The second electron miniband of a GaAs/AlGaAs superlattice with six layers in 15.7 nm

At zero in-plane momentum, an electron's envelope u(z) has H = −(d/dz) p (d/dz) + V, with p = (38.1/m) meV nm² for a relative mass m. These model layers repeat without end:

layer | material | d (nm) | V (meV) | m
1 | Al0.3Ga0.7As | 1.2 | 250 | 0.092
2 | GaAs | 3.5 | 0 | 0.067
3 | Al0.2Ga0.8As | 2 | 165 | 0.084
4 | GaAs | 3.5 | 0 | 0.067
5 | Al0.4Ga0.6As | 3 | 330 | 0.1
6 | GaAs | 2.5 | 0 | 0.067

Enclose miniband 2 for all Bloch vectors, in meV.

All bounds are rounded outwards (lower ones down, upper ones up). Widths, gaps and percentages come from the printed bounds.

A free (Neumann) cut lets u jump, so it can only lower the levels. A hard (Dirichlet) one forces u = 0, and can only raise them. Neither leaves any dependence on the Bloch vector. Cutting all six interfaces leaves boxes with levels V + p(jπ/d)², from j = 0 if free and j = 1 if hard. Here p ≈ 414.1, 568.66, 453.6, 568.66, 381.0, 568.66 and pπ²/d² ≈ 2838, 458.2, 1119, 458.2, 417.8, 898.0. Rounded outwards, the free levels start 0, 0, 0 and the hard ones 459, 459, 748.

Cutting through the middles of layers 1, 3 and 5 leaves three wells.

between layers | lowest free levels ≥ | lowest hard levels ≤
1 and 3 | 54.7, 323.4 | 195.6, 803.1
3 and 5 | 76.1, 336.8 | 156.5, 638.5
5 and 1 | 107.4 | 262.4

Sorted, these put miniband 2 in [76.1, 195.6] and miniband 3 above 107.4, which doesn't separate them.

Each level is certified by a count. A layer's solution with end values u and w gives ⟨H − E⟩ = a(u² + w²) − 2buw, where q = √(|E − V|/p), a = pq cot qd and b = pq/sin qd (hyperbolic if E < V). Adding these forms gives an exact Schur complement, a cyclic matrix in which neighbouring interfaces couple by −b (the last by +b if u is antiperiodic). So the levels below E number Σ ⌊qd/π⌋, over layers with E > V, plus that matrix's negative pivots (Wittrick–Williams).

By Floquet theory the bottom of miniband 2 is the second antiperiodic level. At E = 116.2, with p and q unrounded in the later columns:

layer | E − V | q | qd | a | b
1 | −133.8 | 0.5684 | 0.682 | 397.04 | 319.73
2 | 116.2 | 0.4520 | 1.582 | −2.92 | 257.07
3 | −48.8 | 0.3280 | 0.656 | 258.42 | 211.30
4 | 116.2 | 0.4520 | 1.582 | −2.92 | 257.07
5 | −213.8 | 0.7491 | 2.247 | 291.86 | 61.01
6 | 116.2 | 0.4520 | 1.130 | 121.23 | 284.21

From the interface before layer 1, the diagonal is 518.27, 394.12, 255.50, 255.50, 288.94, 413.09 and the corner entry 284.21. These rounded entries have pivots 518, 197, −80.2, 812, 208, 0.92, of the same signs as the exact ones, so the count is 0 + 1 = 1 and the bottom is above 116.2.

The top of miniband 2 is the second periodic level. At E = 130.1:

layer | E − V | q | qd | a | b
1 | −119.9 | 0.5381 | 0.646 | 391.79 | 322.25
2 | 130.1 | 0.4783 | 1.674 | −28.20 | 273.45
3 | −34.9 | 0.2774 | 0.555 | 249.59 | 215.56
4 | 130.1 | 0.4783 | 1.674 | −28.20 | 273.45
5 | −199.9 | 0.7243 | 2.173 | 283.22 | 63.65
6 | 130.1 | 0.4783 | 1.196 | 107.07 | 292.31

From the interface before layer 1, the diagonal is 498.86, 363.59, 221.39, 221.39, 255.02, 390.29 and the corner entry −292.31. These rounded entries have pivots 499, 155, −260, 400, 68.2, −3.3, of the same signs as the exact ones, so the count is 0 + 2 = 2 and the top is below 130.1.

Bisecting on the same count gives the levels for each choice of cut:

cut at | bottom ≥ | top ≤ | excess over the last row's width | time
every interface | 0 | 459 | 3231% | –
every barrier | 76.1 | 195.6 | 767% | 0.3 s
middle of layer 1 only | 112.2 | 169.4 | 315% | 0.1 s on average
middle of layer 2 only | 82.5 | 159.0 | 455% | –
middle of layer 3 only | 80.7 | 144.4 | 362% | –
middle of layer 4 only | 115.4 | 183.5 | 394% | –
middle of layer 5 only | 116.04 | 130.73 | 6.6% | –
middle of layer 6 only | 113.9 | 143.2 | 113% | –
no cut | 116.25 | 130.03 | – | 88 ms

The free cut in layer 3 loses about 36 at the bottom. Adding γu² just after it and subtracting γu² just before it changes nothing in the uncut crystal, but makes the bound 109.94 at γ = 290, 116.25 at γ = 580 and 112.00 at γ = 1200 meV nm. These γ are chosen from the uncut crystal's edge state, as about half, once and twice its p(du/dz)/u ≈ 577 there.

With no cut, the bottom is also at most 116.26 and the top at least 130.02, so the width lies in [13.76, 13.78]. Miniband 1 ends in [74.86, 74.87], so the gap below lies in [41.38, 41.40]. Miniband 3 starts in [188.61, 188.62], so the gap above lies in [58.58, 58.60].